Bottom of the lowest band, from local energies, in a tetragonal lattice with space group P4₂/mcm

A particle in the infinite continuum has H = −∇² + V, where

V = −0.6 C₁ + 2 C₂
C₁ = cos x + cos y
C₂ = sin x sin y cos z

The coordinates are the phases bᵢ·r of the cell's reciprocal basis, so ∇² = ∂x² + ∂y² + 0.25∂z², with energies in units of ħ²b₁²/2m. Reciprocal vectors G = (h, j, l) have integer entries, and |G|² = h² + j² + 0.25l². Bound the least energy E₀, which is measured from V's mean.

Bounds are rounded outwards (lower ones down, upper ones up). Percentages come from the printed numbers.

Term by term V ≥ −(0.6×2 + 2×1) = −3.2, and subdividing the cell proves V ≥ v = −2.19. To improve on E₀ ≥ −2.19, write H = (∇ + ∇S)†·(∇ + ∇S) + ε, with S real and periodic. Here ε = V + ∇²S − |∇S|² is the local energy of exp(−S). The first term is nonnegative and annihilates exp(−S), so min ε ≤ E₀ ≤ max ε (Barta).

Build S from C₁ and C₂. Each symmetrized wave C below has −∇²C = tC, so its coefficient in ∇Cᵢ·∇Cⱼ is that in CᵢCⱼ times (tᵢ + tⱼ − t)/2.

wave | t | size at most
C₁ | 1 | 2
C₂ | 2.25 | 1
C₃ = cos 2z | 1 | 1
C₄ = cos x cos y | 2 | 1
C₅ = cos 2x + cos 2y | 4 | 2
C₆ = cos 2x cos 2z + cos 2y cos 2z | 5 | 2
C₇ = sin 2x sin y cos z + sin x sin 2y cos z | 5.25 | 2
C₈ = cos 2x cos 2y | 8 | 1
C₉ = cos 2x cos 2y cos 2z | 9 | 1

C₁² = 1 + 2 C₄ + (1/2) C₅, so |∇C₁|² = 1 − (1/2) C₅
C₁C₂ = (1/2) C₇, so ∇C₁·∇C₂ = −(1/2) C₇
C₂² = 1/8 + (1/8) C₃ − (1/8) C₅ − (1/8) C₆ + (1/8) C₈ + (1/8) C₉, so |∇C₂|² = 9/32 + (7/32) C₃ − (1/32) C₅ + (1/32) C₆ − (7/32) C₈ − (9/32) C₉

For S = s₁C₁ + s₂C₂, ε has mean −s₁² − 0.28125 s₂², and its terms include C₁ times −0.6 − s₁ and C₂ times 2 − 2.25 s₂.

The coefficients −0.6 and 8/9 would make ∇²S cancel V. Tuned for a term-by-term estimate, S = −0.056 C₁ + 0.88 C₂ gives
ε = −0.220936 − 0.544 C₁ + 0.02 C₂ − 0.1694 C₃ + 0.025768 C₅ − 0.0242 C₆ − 0.04928 C₇ + 0.1694 C₈ + 0.2178 C₉.
The waves add up to at most 1.8631 in size, so E₀ ≥ −2.085.

Tuned for the true minimum, S = −0.31 C₁ + 0.62 C₂ gives
ε = −0.2042125 − 0.29 C₁ + 0.605 C₂ − 0.0840875 C₃ + 0.0600625 C₅ − 0.0120125 C₆ − 0.1922 C₇ + 0.0840875 C₈ + 0.1081125 C₉.
At (π/2, π/2, π), ε ≈ −0.797, and subdivision proves −0.828 ≤ ε ≤ 0.75 everywhere.

Since min ε is concave in S, it can be maximized numerically, and then proved by subdivision. The listed waves join S in order of their terms' sizes in the last ε above. The shortfall is measured from the upper end of −0.4934 ≤ E₀ ≤ −0.4933, which Ritz's method and a Schur complement give in 702 fully symmetric functions (the ground state is positive, so it has that symmetry).

waves in S | rounded coefficients of C₁, C₂ | E₀ ≥ | relative shortfall | time
C₁ and C₂ | −0.31, 0.62 | −0.826 | 67% | 59 ms
+ C₅, C₇ | −0.40, 0.67 | −0.796 | 61% | 0.2 s
+ C₃, C₈, C₉ | −0.41, 0.76 | −0.588 | 19% | 3.2 s
+ C₄, C₆ | −0.41, 0.77 | −0.575 | 17% | 0.4 s
+ 9 more from the previous row's ε | −0.47, 0.83 | −0.527 | 6.8% | 0.6 s
+ 18 more from the previous row's ε | −0.49, 0.85 | −0.505 | 2.4% | 1.3 s

The dual of the first row minimizes the energy over densities subject only to the uncertainty relation ⟨−∇²⟩ ≥ (1/4) ⟨C₁⟩²/⟨1 − (1/2) C₅⟩ and those for other mixtures of C₁ and C₂. These means are uncertified:

mean of | relaxed density | ground state
C₁ | 0.75 | 0.80
C₂ | −0.38 | −0.19
−∇² | 0.38 | 0.37

Second-order perturbation theory gives −0.6²×1/1 − 2²×(1/8)/2.25 ≈ −0.5822, which is provably too low, by about 18% of |E₀|.